Electron capture from hydrogen (n = 4) into B⁴⁺ (n = 14)

An electron in ℝ³ has H = −½Δ − 5/r_A − 1/r_B in atomic units, with A and B fixed R apart. In ξ = (r_A+r_B)/R and η = (r_B−r_A)/R, the level 15tδ of BH⁵⁺ has axial angular momentum m = 2, no node in ξ and 12 nodes in η, and 16uδ has one more in η (the names are those of the united atom). How close do their energies E come for 90 ≤ R ≤ 140?

Bounds are rounded outwards (lower ones down, upper ones up). Percentages and the tables' bounds on the gap come from the printed numbers.

A's n = 14 parabolic state with n₁ = 0, n₂ = 11 has E ≈ −0.06378 − 1/R − 231/(5R²) − 2082/R³, and B's n = 4 state with n₂ = 1 has E ≈ −1/32 − 5/R − 30/R² + 360/R³. To order 1/R these uncertified curves meet at 4/(51/1568) = 123, and with all their terms at 113. Their combinations have 11 + 1 = 12 or 13 nodes in η.

With E = −2p²/R², 2r_Ar_B(H−E) is the sum of X = −∂(ξ²−1)∂ + 4/(ξ²−1) + p²(ξ²−1) − 6Rξ on ξ > 1 and Y = −∂(1−η²)∂ + 4/(1−η²) + p²(1−η²) − 4Rη on |η| < 1. Both levels use X's lowest eigenvalue α, with Y's 13th or 14th β. Those never coincide, so 15tδ and 16uδ can't cross. As α + β grows with p and vanishes at a level, the level is above a trial energy exactly when α + β > 0 there. On Laguerre and Legendre series, X and Y are diagonal plus a sum of squares. Dropping the squares beyond a cut gives exact floors under α and β, and zeroing the coefficients beyond it gives ceilings.
At R = 112 and p = 22.3, 15tδ has α ≤ −588 and β ≤ 587, so α + β ≤ −1, and 16uδ has α ≥ −588.1 and β ≥ 590.7, so α + β ≥ 2.6. In Y, 497.3(1−η²) − 448.0η crests at η = −0.45 with the value 598.2, 11.9 above 15tδ's β ≈ 586.3, so the electron has to tunnel from B to A.

At 112, cuts at N Laguerre and L Legendre terms give:
N | L | 15tδ | 16uδ | apart by at least | time
3 | 24 | [−0.129, −0.078] | [−0.121, −0.073] | overlap | 40 ms
3 | 27 | [−0.101, −0.079] | [−0.100, −0.076] | overlap | 50 ms
3 | 30 | [−0.0817, −0.0792] | [−0.0802, −0.0781] | overlap | 50 ms
4 | 33 | [−0.07983, −0.07956] | [−0.07876, −0.07862] | 0.0008 | 50 ms
4 | 36 | [−0.079623, −0.079609] | [−0.078665, −0.078648] | 0.000944 | 50 ms
5 | 39 | [−0.079611, −0.079610] | [−0.078651, −0.078649] | 0.000959 | 50 ms

From 90 to 140 the two trade places. The last column has each one's probability (uncertified) of being on B's side of the crest in Y's potential.
R | 15tδ | 16uδ | gap ≤ | on B
90 | [−0.0911, −0.0910] | [−0.0849, −0.0848] | 0.0063 | 0.64, 0.28
105 | [−0.0829, −0.0828] | [−0.0808, −0.0807] | 0.0022 | 0.71, 0.28
110 | [−0.0805, −0.0804] | [−0.0794, −0.0793] | 0.0012 | 0.49, 0.49
112 | [−0.0796104, −0.0796103] | [−0.0786499, −0.0786498] | 0.000961 | 0.29, 0.69
115 | [−0.0787, −0.0786] | [−0.0775, −0.0774] | 0.0013 | 0.08, 0.90
120 | [−0.0776, −0.0775] | [−0.0755, −0.0754] | 0.0022 | 0.01, 0.97
140 | [−0.0745, −0.0744] | [−0.0687, −0.0686] | 0.0059 | <0.01, >0.99

A table says nothing between its rows, but the product RE falls as R grows, by the virial theorem. So on a stretch [x, y] the gap is at least (y × 16uδ's floor at y − x × 15tδ's ceiling at x)/y. For instance,
on [130, 140], (130×0.0757 − 140×0.0687)/140 ≥ 0.00159;
on [123.6, 130], (123.6×0.0768 − 130×0.0718)/130 ≥ 0.00121;
on [119.5, 123.6], (119.5×0.0776 − 123.6×0.0741)/123.6 ≥ 0.000925;
on [112.8, 113.8], (112.8×0.07933 − 113.8×0.07798)/113.8 ≥ 0.000652;
on [111.8, 112.8], (111.8×0.07968 − 112.8×0.07836)/112.8 ≥ 0.000613;
on [110.8, 111.8], (110.8×0.08007 − 111.8×0.07873)/111.8 ≥ 0.000623;
on [91.9, 99.9], (91.9×0.0901 − 99.9×0.0823)/99.9 ≥ 0.000584;
on [90, 91.9], (90×0.091 − 91.9×0.0845)/91.9 ≥ 0.00461.
15 stretches prove a gap of at least 0.000500, 37 stretches (1.7 s) prove 0.000900, and 71 stretches (3.4 s) prove 0.000945. So the least gap is in [0.000945, 0.000961], which fixes it to 1.7%; its top end is 3.1% of hydrogen's n = 4 binding energy.

The slopes of the two series differ by 4/R² − 32.4/R³ − 7325/R⁴ = 0.000249 at R = 112. With that, Landau–Zener theory (no bound) gives even odds of capture in one passage at the radial speed π(0.000961)²/(2 ln 2 × 0.000249) = 0.0084.